Second-order bounds on the π population of C1 in benzonitrile

Benzonitrile, C₇H₅N, is the planar ring C(CN)–CH–CH–CH–CH–CH, numbered 1 to 6 in that order, with C7–N8 on C1. The ring atoms lie on a circle in the yz plane, with z pointing from its centre to C1 and numbers increasing from +z towards +y, and outside bonds are radial. Its bonds, and their symmetric copies, are C1–C2 = 1.41, C2–C3 = 1.40, C3–C4 = 1.40, C1–C7 = 1.44, C7–N8 = 1.16 and C–H = 1.09 Å. Ĥ is the Coulomb Hamiltonian of 8 π electrons (46 more are frozen) in 8 orbitals: π₁² π₂² π₃² π₄² of Hartree–Fock (RHF) in cc-pVDZ, and the 4 virtual π combinations closest to the STO-3G space. Its rounded integrals define a finite-basis problem, not the continuum one. Energies are in Eh, with totals counted from E(RHF) = −322.461 Eh. The Fock levels are π₁ −0.548 (24% on C1), π₂ −0.478 (34% on N8), π₃ −0.362, π₄ −0.355 (29% on C1), π₅ 0.165 (26% on C4), π₆ 0.212, π₇ 0.349 (31% on C7) and π₈ 0.465 (23% on C1). Percentages are uncertified weights of orbitals on atoms and, below, of vectors in excitations i → a of the RHF determinant (only the largest are listed).

ψ is the lowest of 924 ¹A₁ states (in C₂v), and A is the π population of C1, the number of electrons in its atomic orbital. Operators are projected on these states. Atomic orbitals are the valence STO-3G functions, projected on the active orbitals and Löwdin-orthogonalized. Enclose ⟨A⟩ in ψ with a width quadratic in the error of the trial states φ: the normalized Møller–Plesset wavefunctions through a given order. A sharp floor under the second level may be used. Bounds are rounded outwards. Widths are taken from the printed bounds; other table entries, intermediate steps and diagnostics use unrounded values.

As exceptions, shares of the width and ratios quoted in the text come from the printed numbers. The bound s on the sine of φ's angle to ψ is rounded up.

The one-electron matrix of A has the rounded eigenvalues 0 (×7), 1. Filling the unrounded ones from either end with 4 pairs gives A₋ = 0 ≤ A ≤ A₊ = 2. The second ¹A₁ level (20% π₂ → π₅), rounded down, is β = 0.257. A verified Cholesky factorization of Ĥ − β plus a rank-one term proves that only ψ lies below it (this step needs the whole matrix, and is not timed below). Let E and a be the means in φ, r = (Ĥ − E)φ, σ = ‖r‖ and f = (A − a)φ. By Temple and Eckart, the sine of φ's angle to ψ is at most s = σ/√(σ² + (β − E)²).

For x ⊥ φ, subtracting [Ĥ, |x⟩⟨φ| − |φ⟩⟨x|] from A leaves ⟨A⟩ unchanged since ψ is an eigenstate (the hypervirial theorem). In φ, the mean becomes a′ = a − 2⟨r, x⟩ and the spread ρ = ‖f − Kx‖, where K is Ĥ − E projected off φ. Splitting ψ along and across φ then puts ⟨A⟩ between a′ ∓ 2sρ + s²(A∓ − a′ ∓ 2σ‖x‖), and solving Kx ≈ f removes the term linear in s.

Order 4 has E = −0.0923 and σ = 0.02443, so s = 0.02443/√(0.02443² + 0.3493²) ≈ 0.0698. It has a = 1.0524, ‖f‖ = 0.6216 and ⟨r, f⟩ = 0.000734. On f, K has mean 0.56586 and root mean square 0.58695, so the best multiple is x = (0.56586/0.58695²) f = 1.64 f, with ρ = 0.6216×√(1 − (0.56586/0.58695)²) ≈ 0.165. With x minimizing ρ among m vectors f, Kf, …:
m | ms | ρ | ‖x‖ | a′ | 2sρ | lower | upper
0 | – | 0.622 | 0 | 1.0524 | 0.0867 | 0.96 | 1.15
1 | 2 | 0.165 | 1.02 | 1.0500 | 0.0230 | 1.021 | 1.078
2 | 9 | 0.0713 | 1.17 | 1.0486 | 0.00995 | 1.033 | 1.064
4 | 16 | 0.0170 | 1.24 | 1.0477 | 0.00237 | 1.039 | 1.056
8 | 25 | 0.00112 | 1.24 | 1.0476 | 0.000156 | 1.042 | 1.053
16 | 36 | 8.34×10⁻⁶ | 1.24 | 1.0476 | 1.16×10⁻⁶ | 1.042 | 1.053

At m = 8 the bounds are 1.0476 − 0.000156 − 0.00487×(1.048 + 0.061) and 1.0476 + 0.000156 + 0.00487×(0.952 + 0.061). The two terms in ρ are then 2.8% of the width, against 91% at m = 0. The last x is 43% π₄ → π₅, 19% π₁ → π₅ and 16% π₄ → π₈, and its largest contributions to a′ − a are −0.00091 (π₄ → π₅), −0.00045 (π₃ π₄ → π₅ π₆) and −0.00030 (π₃² → π₅²).

Diagonalization gives 1.047638, from which these errors are counted. Each row uses the first m within 15% of its best width (before clipping to A's range), and the last column divides its width by 0.0204, the distance from RHF's 1.0680 to the uncertified true 1.0476 (A₋ or A₊ marks a bound no better than that):
φ | dimension | σ | s | error of a | of the last a′ | width at m = 0 | m used | lower | upper | relative width
RHF | 1 | 0.274 | 0.730 | 0.020 | −0.0086 | 2.0 | 2 | A₋ | A₊ | 98
order 1 | 87 | 0.123 | 0.351 | 0.019 | −0.0013 | 1.3 | 8 | 0.87 | 1.21 | 17
order 2 | 625 | 0.0689 | 0.197 | 0.014 | −0.00039 | 0.59 | 8 | 0.999 | 1.092 | 4.6
order 3 | 913 | 0.0409 | 0.117 | 0.0086 | −0.00012 | 0.33 | 8 | 1.031 | 1.063 | 1.6
order 4 | 924 | 0.0244 | 0.0698 | 0.0048 | −3.0×10⁻⁵ | 0.19 | 8 | 1.042 | 1.053 | 0.54
order 6 | 924 | 0.00822 | 0.0235 | 0.00099 | 2.0×10⁻⁷ | 0.060 | 8 | 1.0470 | 1.0483 | 0.064
order 8 | 924 | 0.00244 | 0.00699 | 2.1×10⁻⁵ | 2.3×10⁻⁷ | 0.018 | 16 | 1.047587 | 1.047686 | 0.0049

From order 1 to order 8, s falls 50-fold, the plain width 72-fold and the corrected one 3400-fold. The RHF value, 1.0679852, is first excluded by order 3, and order 8 proves that correlation in this space lowers ⟨A⟩ by 0.020299 to 0.020399. Of the uncertified shift, −0.0204, changes of occupation (chiefly π₂ −0.052, π₃ −0.078, π₄ −0.083, π₅ +0.089 and π₆ +0.079) supply −0.0050. The other −0.0154 is off-diagonal, A_pq times the density matrix, with its largest terms from π₄–π₅ (2×0.251×(−0.0261) ≈ −0.013) and π₁–π₅ (2×0.231×(−0.00679) ≈ −0.0031).